Beyond T2 with three-electron density matrices: InH₃ with In–H1 at 3.5 Å, (6e, 7o)

The model geometry is planar D3h, with these bond lengths in Å: each In–H 1.73. From there In–H1 is set to 3.5 Å, the pieces moving rigidly. H is the Coulomb Hamiltonian of 6 electrons in the 7 natural orbitals of a ¹A₁ CASSCF/def2-SVP (core potential on In) solution, with 9 inner orbitals (4 a₁, 1 a₂, 2 b₁, 2 b₂) kept full. This finite model is defined by its integrals in double precision, and its lower bounds say nothing about the continuum.

Orbitals (C2v labels; main atomic weights):
1 (a₁): σ(In–H2, In–H3); In 5s 51%, H2/H3 1s 45%
2 (b₂): σ(In–H2, In–H3); H2/H3 1s 61%, In 5p 38%
3 (a₁): σ(In–H1); H1 1s 53%, In 5p 32%
4 (a₁): σ*(In–H1); H1 1s 46%, In 5p 30%
5 (a₁): σ*(In–H2, In–H3); H2/H3 1s 43%, In 5p 31%
6 (b₂): σ*(In–H2, In–H3); In 5p 56%, H2/H3 1s 38%
7 (b₁): In 5pπ

The determinant Φ with occupations |2220000⟩ lies at −190.7440 hartree. E is H's lowest singlet eigenvalue, in millihartree (mEh) from there, and −E will be called the correlation energy. How much of the gap that the two-electron conditions leave do the four three-electron conditions close, and which of them matter?

Energy bounds are rounded outwards (lower ones down, upper ones up). The gaps and percentages that follow come from the printed numbers.

⟨H⟩ is linear in the one- and two-electron density matrices (the moments), so its minimum under conditions that every state obeys is a lower bound, here certified in interval arithmetic. The minimizing moments are called the optimum. With annihilators a, occupations n = a†a and their total N, ⟨B†B⟩ ≥ 0 for any linear combination B of monomials aa (D), a†a† (Q) or a†a (G). For aaa (T1) or a†aa (T2), the three-electron terms cancel in ⟨B†B + BB†⟩ ≥ 0. The moments are spin-invariant, and obey the sum rules ⟨X(N − 6)⟩ = ⟨XS_z⟩ = 0 for X = 1 or a†a.

Full CI (152 ¹A₁ functions) gives a state Ψ with the leading weights |2220000⟩ 0.735, |2202000⟩ 0.229, |1120110⟩ 0.0057, |2020200⟩ 0.0042, |2021100⟩ 0.0032, |1121010⟩ 0.0025. Ψ proves E ≤ −117.3017 and is numerically exact, so a lower bound's gap to that is its own slack. With two-electron moments alone:
conditions | E ≥ | gap | gap over −E | seconds
DQG | −124.26 | 6.9583 | 5.9% | 0.2
DQG+T1 | −119.82 | 2.5183 | 2.1% | 0.3
DQG+T1+T2 | −117.4177 | 0.1160 | 0.099% | 1.2

T1 and T2 each ask only that a sum of two squares be positive. With three-electron moments as further unknowns, each square can be held positive alone: ⟨B†B⟩ ≥ 0 for B of type aaa (D3) and a†a†a† (Q3), which add up to T1, and a†aa (E3) and a†a†a (F3), which add up to T2. The sum rules, now also with X = a†a†aa, tie the 20 electron triples to the 15 pairs. The unknowns grow from 245 to 2,255, and the new conditions are matrices of these sizes, by spatial symmetry.
operators | a₁ | a₂ | b₁ | b₂
D3, Q3, spin 1/2 | 40 | 16 | 20 | 36
D3, Q3, spin 3/2 | 8 | 8 | 7 | 12
E3, F3, spin 1/2 | 124 | 48 | 61 | 110
E3, F3, spin 3/2 | 48 | 24 | 27 | 48

Each line below adds some of them to DQG+T1+T2. An eigenvalue is the least value of a condition's mean square over B with coefficients of norm 1, and the last column has those below −10⁻⁵ of the conditions left out, at the optimum found. That optimum is uncertified. Its three-electron moments do not enter ⟨H⟩ and need not be unique, so one violated inequality can sometimes be mended at no cost, even where the whole condition cannot.
added | E ≥ | gap over −E | share of the DQG+T1+T2 gap closed | seconds | eigenvalues
D3 and Q3 | −117.4146 | 0.096% | 2.7% | 11 | E3 −0.0035, F3 −0.0036
E3 | −117.3365 | 0.030% | 70% | 15 | Q3 −0.00027, F3 −0.00039
F3 | −117.3634 | 0.053% | 47% | 15 | D3 −0.00097, E3 −0.0014
E3 and F3 | −117.3062 | 0.0038% | 96% | 18 | –
all four | −117.3057 | 0.0034% | 97% | 22 | –

With D3 and Q3, the optimum violates F3, for example on orbitals 1, 2 [σ(In–H2, In–H3)], 3 [σ(In–H1)], 4 [σ*(In–H1)] and 5, 6 [σ*(In–H2, In–H3)]. Take B₁ = a†₄↑a†₅↑a₃↑, B₂ = a†₃↓a†₅↑a₄↓ and B₃ = a†₁↑a†₂↑a₆↑.
rounded mean of | Ψ | optimum
B₁†B₁ = n₃↑(1−n₄↑)(1−n₅↑) = n₃↑ − n₃↑n₄↑ − n₃↑n₅↑ + n₃↑n₄↑n₅↑ | 0.7450 | 0.7447
B₂†B₂ = (1−n₃↓)n₄↓(1−n₅↑) | 0.2326 | 0.2328
B₃†B₃ = (1−n₁↑)(1−n₂↑)n₆↑ | 0.0002 | 0.0003
B₁†B₂ = (1−n₅↑)a†₃↑a†₃↓a₄↓a₄↑ | −0.4144 | −0.4144
B₁†B₃ = a†₃↑a₅↑a₄↑a†₁↑a†₂↑a₆↑ = a†₁↑a†₂↑a†₃↑a₆↑a₅↑a₄↑ | 0.0002 | −0.0023
B₂†B₃ = a†₄↓a₅↑a₃↓a†₁↑a†₂↑a₆↑ = a†₁↑a†₂↑a†₄↓a₆↑a₅↑a₃↓ | −0.0001 | −0.0011
For B = 3B₁ + 5B₂ + 8B₃, the last column gives ⟨B†B⟩ = 9×0.7447 + 25×0.2328 + 64×0.0003 − 30×0.4144 − 48×0.0023 − 80×0.0011 = −0.0889, against 0.1024 in Ψ. T2 lets this pass, because the optimum's ⟨BB†⟩ is about 62, which makes up for it. Imposing this 3×3 block alone gains next to nothing.

With F3, the optimum violates E3, for example on orbitals 4 [σ*(In–H1)], 5, 6 [σ*(In–H2, In–H3)] and 7 [In 5pπ]. Take B₁ = a†₇↑a₆↑a₅↑ and B₂ = a†₄↓a₇↓a₆↑.
rounded mean of | Ψ | optimum
B₁†B₁ = n₅↑n₆↑(1−n₇↑) = n₅↑n₆↑ − n₅↑n₆↑n₇↑ | 0.00020 | 0.00018
B₂†B₂ = (1−n₄↓)n₆↑n₇↓ | 0.00005 | 0.00008
B₁†B₂ = n₆↑a†₄↓a†₅↑a₇↓a₇↑ | 0.00001 | −0.00026
In the last column the cross term's size exceeds the Cauchy–Schwarz limit √(0.00018×0.00008) = 0.00012. For B = B₁ + B₂, ⟨B†B⟩ = 0.00018 + 0.00008 − 2×0.00026 = −0.00026, against 0.00027 in Ψ. T2 lets this pass, because the optimum's ⟨BB†⟩ is about 0.24, which makes up for it. Imposing this 2×2 block alone gains next to nothing.

The optima can be compared with Ψ. In this selection, n with no arrow counts both spins, and S is an orbital's spin.
rounded mean of | Ψ | all four | DQG+T1+T2 | DQG
n₁ | 1.973 | 1.973 | 1.973 | 1.966
n₂ | 1.962 | 1.962 | 1.961 | 1.958
n₃ | 1.522 | 1.522 | 1.521 | 1.509
n₄ | 0.481 | 0.481 | 0.481 | 0.479
n₅ | 0.032 | 0.032 | 0.033 | 0.037
n₆ | 0.021 | 0.021 | 0.021 | 0.025
n₇ | 0.010 | 0.010 | 0.010 | 0.025
a†₄↑a†₄↓a₃↓a₃↑ | −0.419 | −0.419 | −0.419 | −0.418
a†₅↑a†₅↓a₂↓a₂↑ | −0.074 | −0.074 | −0.074 | −0.076
a†₆↑a†₆↓a₂↓a₂↑ | −0.052 | −0.052 | −0.052 | −0.058
S₁·S₂ | −0.008 | −0.008 | −0.008 | −0.003
S₅·S₆ | −0.007 | −0.007 | −0.007 | −0.003

So −117.3057 ≤ E ≤ −117.3017. The three-electron conditions divide the gap by about 0.1160/0.0040 = 29, for 18 times the run time.